The lowest [3,1]P° level of four electrons on a many-valley donor of charge 14, from its neighbours in Z

In an isotropic effective-mass model, four electrons with spin and valley labels are bound to a fixed charge Z = 14. In the continuum and in effective hartree, H = Σᵢ(pᵢ²/2 − 14/rᵢ) + Σᵢ<ⱼ 1/rᵢⱼ. The sector [3,1]P° has an orbital function of Young symmetry [3,1] (three electrons can share an orbital, but not four), L = 1 and odd parity, with multiplets at E₁ ≤ E₂ ≤ …. Separate calculations give lower bounds on E₁ for two other values of the attracting charge Z, and for each a trial state with kinetic energy at most T, ⟨Σ1/rᵢ⟩ at least A and repulsion at most B:
Z | E₁ ≥ | T | A | B
10 | −138.3545 | 138.3538 | 29.9107 | 22.4002
18 | −481.6525 | 481.6512 | 55.9129 | 43.1301
What do these prove about E₁ at Z = 14, with no new integrals?

Bounds are rounded outwards (lower ones down, upper ones up), with square roots rounded up and E₁/Z² down. Gaps come from the printed bounds.

E₁ is a minimum over states, so each row gives an upper bound T − 14A + B. Shrinking all lengths by s makes that s²T − s(14A − B), whose least value is −(14A − B)²/(4T).
From Z = 10: 14A − B = 396.3496, so E₁ ≤ −257.9958 as it stands, and E₁ ≤ −283.8610 at s ≈ 1.4324.
From Z = 18: 14A − B = 739.6505, so E₁ ≤ −257.9993 as it stands, and E₁ ≤ −283.9621 at s ≈ 0.7678.

Without repulsion the sector begins with 1s³2p at −318.5, so E₁ ≥ −(13/8)Z² ≥ −318.5. Gaps below are measured from −283.9621, relative to the 34.5379 between these two.

1. In lengths 1/Z, H/Z² has a unit attracting charge and a positive repulsion of strength 1/Z. So E₁/Z² can only rise as Z falls, and E₁ ≥ (7/9)² × (−481.6525) ≥ −291.3701, a gap of 21%.
2. A minimum of linear functions of Z is concave, and lies above its chords. As 14 = (1/2)·10 + (1/2)·18, E₁ ≥ (1/2)(−138.3545) + (1/2)(−481.6525) ≥ −310.0035, a gap of 75%. Even −(13/8)Z² alone would lose (13/8) × 4 × 4 = 26.0 to this chord, against the 26.0 lost here.
3. Likewise E₁/Z² is concave in 1/Z. As 1/14 = (5/14)/10 + (9/14)/18, E₁ ≥ 196[(5/14)(−1.3835450) + (9/14)(−1.4865818)] ≥ −284.1575, a gap of 0.57%.
4. By the dilation above, √(−E₁) is a maximum of the linear functions (ZA − B)/(2√T), so it's convex in Z. Then √(−E₁) ≤ (1/2) × 11.762419 + (1/2) × 21.946583, and E₁ ≥ −284.0743, a gap of 0.32%.
5. Its slope never exceeds the limit √(13/8), so Z = 10 alone gives √(−E₁) ≤ 11.762419 + 4 × 1.274755, and E₁ ≥ −284.3082, a gap of 1.0%.

Thus −284.0743 ≤ E₁ ≤ −283.9621, by step 4. Uncertified, an interpolation of separate variational energies at Z = 4, 6, 10 and 18 gives E₁ ≈ −284.0005, and step 4 with those energies as inputs gives −284.0732. So of the gap of 0.1122, about 0.0384 is in the borrowed trial state, 0.0727 in the chord and 0.0011 in the given lower bounds.